Delsarte–Yudin bounds for 20 axes on ℝP² with the dome-shaped repulsion max(0, 1 − (r/0.8)²)²

N = 20 undirected axes in ℝ³ act as classical particles. Two at an angle θ have the distance r = sin θ. The energy E sums max(0, 1 − (r/0.8)²)² over all 190 pairs, and E₀ is its minimum. Particles may coincide.

Bounds are rounded outwards (lower ones down, upper ones up). Gaps and the slack on the trial come from the printed bounds.

Write max(0, 1 − (r/0.8)²)² as f(t), with t = cos²θ. The zonal polynomials of ℝP² are P₁ = (3t − 1)/2, P₂ = (35t² − 30t + 3)/8, P₃ = (231t³ − 315t² + 105t − 5)/16, P₄ = (6435t⁴ − 12012t³ + 6930t² − 1260t + 35)/128, P₅ = (46189t⁵ − 109395t⁴ + 90090t³ − 30030t² + 3465t − 63)/256, … By the addition theorem, each structure factor S_k = 1 + (1/10) Σ_pairs P_k(t) is a sum of squares. For h = Σ c_k P_k,
E = 200 c₀ − 10 h(1) + Σ_pairs (f − h) + 10 Σ_(k≥1) c_k S_k,
so E₀ ≥ 200 c₀ − 10 h(1) if h ≤ f and c₁, c₂, … ≥ 0. Numerically f = 0.117 + 0.437 P₁ + 0.367 P₂ + 0.108 P₃ − 0.0282 P₄ − 0.0115 P₅ + 0.0130 P₆ + … The negative P₄ term rules out h = f.

Linear programs find h, and interval arithmetic proves h ≤ f. The dual optimum (uncertified) gives a particle w partners at each contact point t, and its first negative S_k shows the least degree worth trying next. Up to degree 1 nothing beats h = 0 noticeably.
degree | t (w) with w ≥ 0.01 | f(t) | lower bound | next S_k ≤ −0.002 (k ≤ 30) | seconds
2 | 0 (8.3), 0.529 (10.7) | 0, 0.07 | 7.49 | S₃ = −3.9 | 0.04
3 | 0.007 (7.4), 0.436 (10.6), 1 (1) | 0, 0.014, 1 | 11.241 | S₅ = −0.012 | 0.05
5 | 0.007 (7.4), 0.437 (10.6), 1 (1) | 0, 0.014, 1 | 11.241 | – | 0.05

The best of 300 descents puts the particles on 11 sites, to within r = 0.02: 9 sites holding 2 and 2 sites holding 1. Between sites t runs from 0 to 0.807. Its S_k start 0.011, 0.038, 0.14, 5.8, 0.69, 0.30. Its verified energy gives 11.241 ≤ E₀ ≤ 11.946. Random positions average 22.32, so the correlation energy (the amount that the upper bound saves) is 10.37. Relative to the correlation energy, the gap is 43% at degree 2, 6.8% at 3 and 6.8% at 5.

A short certificate is exactly
h = 0.1059 + 0.414 P₁ + 0.365 P₂ + 0.115 P₃,
with h ≤ f proved on 9 subintervals. It has h(1) = 0.9999 against f(1) = 1, so E₀ ≥ 11.181. Its slack on the trial is 0.765. From unrounded values, the S_k supply 44.3% of that, including S₁ (6.0%), S₂ (18.0%) and S₃ (20.3%). The table shares out the rest, assigning the trial's pairs to the nearest local minimum of f − h.
t | P₁, P₂, P₃ | f | h | pairs | share of slack
0.005 | −0.493, 0.356, −0.28 | 0 | −0.0001 | 76 | 3.7%
0.436 | 0.154, −0.428, 0.003 | 0.0141 | 0.0136 | 104 | 46.1%
1 | 1, 1, 1 | 1.0000 | 0.9999 | 10 | 5.9%

The same h gives E₀ ≥ 0.05295N² − 0.49995N for every N.
N | lower | trial's sites × occupancy | upper
18 | 8.156 | 6×2 + 6×1 | 9.083
19 | 9.615 | 8×2 + 3×1 | 10.501
20 | 11.181 | 9×2 + 2×1 | 11.946
21 | 12.852 | 10×2 + 1×1 | 13.505
22 | 14.628 | 11×2 | 15.427

Must particles come close? If all pairs have r ≥ r₀, h ≤ f is only needed there, and degree 30 gives E ≥ 11.396 for r₀ = 0.1, E ≥ 11.875 for r₀ = 0.2 and E ≥ 12.266 for r₀ = 0.3. The last exceeds the upper bound, so every ground state has a pair with r < 0.3.